Ten s and d bosons between the U(5), O(6) and SU(3) limits: the lowest L = 4 level

In the interacting boson model of a nucleus, ten bosons occupy one s and five d states. With n_d the number of d bosons, d̃_m = (−1)^m d_(−m) and T_k = [d† × d̃] coupled to rank k,
H = −Q·Q + 5 T₄·T₄, Q = d†s + s†d̃ − 0.2 (√7/2) T₂,
in units of the quadrupole strength. Bound E, the lowest energy with angular momentum L = 4.

Bounds are rounded outwards (lower ones down, upper ones up), and gaps come from the printed numbers. In the pair matrices, diagonal elements are rounded down, and the others away from zero.

Q = 0.8 Q′ + 0.2 Q″ mixes generators of O(6) and SU(3), so Q·Q = 0.8 Q′·Q′ + 0.2 Q″·Q″ − 0.28 T₂·T₂. In the labels σ of O(6) and τ of O(5), Q′·Q′ = σ(σ + 4) − τ(τ + 3), while Q″·Q″ = C/2 − 3L(L + 1)/8 with the SU(3) Casimir C = λ² + μ² + λμ + 3λ + 3μ, and T₂·T₂ = [4n_d(n_d + 5) − 4τ(τ + 3) + L(L + 1)]/14. Also T₄·T₄ = 18n_d(n_d + 5)/35 − [3τ(τ + 3) + L(L + 1)]/14. So at L = 4, H = f − 0.8 σ(σ + 4) − 0.1 C, with f = (464/35) n_d + (464/175) n_d² − (123/350) τ(τ + 3) − 367/70, and E is at least the sum of the parts' minima. This L allows τ = 2, 3, 4, 5, 6, … with n_d = τ, τ + 2, …, and f is least at n_d = 2, τ = 2. With σ ≤ 10 and C ≤ 20·23 (at λ = 20, μ = 0), E ≥ 9927/350 − 112 − 46 ≥ −129.64. The first two parts both conserve τ, and together are tridiagonal in n_d, since σ(σ + 4) = 10·14 − P†P with P = d̃·d̃ − s². At τ = 2 the diagonal is (−13593/350, 4583/350, 34663/350, 76647/350, 26107/70) and the off-diagonal −0.8·(√1008, √1320, √936, √240), with no eigenvalue below −50.08. Next, τ = 3 has none below −34.41, τ = 4 none below −13.22 and τ = 5 none below 13.63, nor do the remaining τ. So E ≥ −50.08 − 46 ≥ −96.08.

H is also a sum over 45 pairs, once one-body terms are shared among 9 partners. On the pair states (s², d²) of spin 0, (sd, d²) of spin 2 and d² of spin 4, the pair Hamiltonian, rounded so that its lowest eigenvalues can only fall, is [−1.1112, −4.4722; −4.4722, 19.6222], [−1.6745, 0.7484; 0.7484, 6.935] and 1.865, with lowest eigenvalues ≥ −2.0348, −1.7391 and 1.865. So E ≥ 45·(−2.0348) ≥ −91.57. Fixing ⟨L·L⟩ = 20 gives −80.72. That optimum is no state, since its unrounded moments give Var(n_d) ≈ −12.

Squares of one-body operators can't be negative, so they can be subtracted from H first, as can any multiple of L·L − 20, which vanishes in this sector. The best choice, rounded, is 0.17 (n_d − 2.7)² + 0.384 (L·L − 20). The pair matrices become [−0.968, −4.4722; −4.4722, 23.6875], [−1.7043, 0.7484; 0.7484, 8.6964] and −1.7496, with lowest eigenvalues ≥ −1.7542, −1.7579 and −1.7496. So E ≥ 45·(−1.7579) ≥ −79.11. Unrounded, the bound is −79.01. Reoptimized, it falls to −80.72 without the squares in n_d, while any other one kind can be left out to these digits.

The lowest L = 4 states of the three symmetry limits, and diagonalization (159 states), give upper bounds. The relaxations' moments are uncertified.
source | bound on E | ⟨n_d⟩ | ⟨n_d²⟩ | ⟨Q·Q⟩ | ⟨T₄·T₄⟩
U(5) vibrator | ≤ −56.03 | 2.00 | 4.00 | 74.18 | 3.63
O(6) γ-soft rotor | ≤ −30.85 | 4.55 | 23.09 | 130.82 | 19.99
SU(3) rotor | ≤ 42.55 | 6.49 | 44.41 | 126.99 | 33.91
diagonalization | ≤ −75.78 | 2.65 | 8.01 | 111.69 | 7.18
with squares (30 ms) | ≥ −79.01 | 2.74 | 7.50 | 117.04 | 7.61
pairs and L·L (20 ms) | ≥ −80.72 | 4.09 | 5.05 | 123.68 | 8.59
So −79.01 ≤ E ≤ −75.78, with the lower bound from the unrounded squares, which aren't printed. Relative to the quadrupole energy 111.69, the gaps are 48% for the separate Casimirs, 18% for the tridiagonal bound, 4.4% for pairs with ⟨L·L⟩ fixed and 2.9% with squares. Those last two fix only the mean of L·L, and mixing 2/11 of the true L = 10 level into the L = 0 one meets that at the energy (2/11)·(−41.67) + (9/11)·(−84.62) ≈ −76.81, which no positivity condition could exclude.

Two lower bounds and the upper bound, for even L up to 8:
L | tridiagonal | with squares | E ≤
0 | −107.14 | −86.53 | −84.62
2 | −102.86 | −84.33 | −81.33
4 | −96.08 | −79.01 | −75.78
6 | −86.18 | −70.46 | −67.54
8 | −72.86 | −58.61 | −56.24
E(2) − E(0) lies between 0.29 and 5.20, and the ratio [E(4) − E(0)]/[E(2) − E(0)] between 1.44 and 30.49.